A spin-4 Bose gas with collision energies 5, 9, 1, 0, 3: bounds for all particle numbers

N bosons of spin f = 4 share one spatial mode, so each has 9 states. With n_F the number of pairs of total spin F = 0, 2, 4, 6, 8,
H = 5 n₀ + 9 n₂ + n₄ + 3 n₈.
Bound the ground-state energy E_N for every N, and the energy per pair e = lim 2E_N/N².

Bounds are rounded outwards (lower ones down, upper ones up), and the certificate's constant and x_F terms down. Gaps and percentages come from the printed numbers, and pair fractions are rounded to sum to 1.

The energy per pair is linear in the fractions x_F of pairs with each F, and any condensate bounds it from above. In one Zeeman state the x_F are squared Clebsch–Gordan coefficients, and the energies are about 3 for |4⟩, 1.6 for |3⟩, 1.607 for |2⟩, 3.303 for |1⟩ and 3.158 for |0⟩. The lowest has x = (0, 0, 0, 7/15, 8/15). Among all superpositions of two Zeeman states, the following have the two lowest interior minima. The state √p |3⟩ + √(1 − p) |0⟩ has at most (8/5) p² + 3.1583 (1 − p)² + (346/143) p(1 − p), which is at most 1.535 at p = 0.833. The state √p |4⟩ + √(1 − p) |2⟩ has 3 p² + (1149/715) (1 − p)² + (14/5) p(1 − p), which is 2557/1615 ≤ 1.584 at p = 37/323. Varying all 9 amplitudes gives e ≤ 1.525, with x ≈ (0.025, 0.001, 0.140, 0.418, 0.416).

For k = 1, …, 8, the rank-k multipole's square, N + 2 Σ R_k(F) n_F with the 6j symbol R_k(F) = 9{4 4 F; 4 4 k}, isn't negative. So G_k = Σ R_k(F) x_F ≥ −1/(N − 1), which tends to 0. Minimizing over the x_F under such conditions bounds e from below. Start from e ≥ 0 at x₆ = 1, and each time impose the violated one that gains most. Bounds come from the unrounded minima.
1. G₂ = (1540 x₀ + 883 x₂ − 230 x₄ − 791 x₆ + 784 x₈)/1540 is −0.514 there. Imposing G₂ ≥ 0 gives e ≥ 1.453, at x₄ = 392/507 and x₈ = 115/507. In its place, G₃ (which was −0.15) would give 0.245.
2. G₅ = (−572 x₀ + 247 x₂ − 166 x₄ + 241 x₆ + 16 x₈)/572 is −0.218 there. Imposing G₅ ≥ 0 gives e ≥ 1.479, at x₄ ≈ 0.391, x₆ ≈ 0.246 and x₈ ≈ 0.363. In its place, G₄ (which was −0.16) would give 1.475 and G₁ (which was −0.21) would give 1.470.
All 8 now hold. As Σ x_F = 1,
5 x₀ + 9 x₂ + x₄ + 3 x₈ ≥ 1.4795 + 2.98 G₂ + 0.12 G₅ + 0.6605 x₀ + 5.76 x₂,
so for every N, 1.4795 N(N − 1) − 3.1 N ≤ 2E_N ≤ 1.525 N(N − 1). This certificate is rounded.

Unrounded, the best condensate has G₁ ≈ 0.26, G₂ ≈ 0.0021, G₃ ≈ 0.083, G₄ ≈ 0.18, G₅ ≈ 0.12, G₆ ≈ 0.16, G₇ ≈ 0.053, G₈ ≈ 0.042. With its energy rounded up to 1.525, the excess of 0.0455 over 1.4795 comes from the certificate's terms (multiplier times value in the unrounded state), led by 0.6605·0.0250 for x₀ (36%), 0.12·0.122 for G₅ (32%), 5.76·0.00129 for x₂ (16%) and 2.98·0.00207 for G₂ (14%). The other 2% is rounding.

Any q of the bosons have at least the q-particle ground energy, so that energy per pair also bounds e. It can be taken for the plain H, or after subtracting the best multiples of the G_k.
q | levels | e ≥, plain | e ≥, with G_k | gap | time
2 | 5 | 0.000 | 1.479 | 5.0% | <1 ms
3 | 13 | 0.642 | 1.479 | 5.0% | 70 ms
4 | 33 | 0.986 | 1.479 | 5.0% | 0.1 s
6 | 151 | 1.183 | 1.479 | 5.0% | 0.2 s
8 | 526 | 1.287 | 1.480 | 4.9% | 1 s
Gaps are shares of 22/9 − 1.525, the gain over the mean pair energy. So 1.480 ≤ e ≤ 1.525, with the lower bound from the row q = 8, whose own certificate isn't printed. With the energy capped at that upper bound, the linear program proves that the optimal condensate has x₀ ≤ 0.069 and a spin per boson, √(20 G₁), of 0.90 to 2.94.

At finite N, the bounds on E_N are:
N | ≥ (same certificate) | ≥ (linear program at this N) | ≤ (diagonalization) | ≤ (condensate)
6 | 12.8 | 13.1 | 17.8 | 22.9
8 | 29.0 | 29.3 | 36.1 | 42.7
9 | 39.3 | 39.6 | 47.7 | 54.9
12 | 79.0 | 79.3 | 90.7 | 100.7
16 | 152.7 | 152.8 | 170.2 | 183.0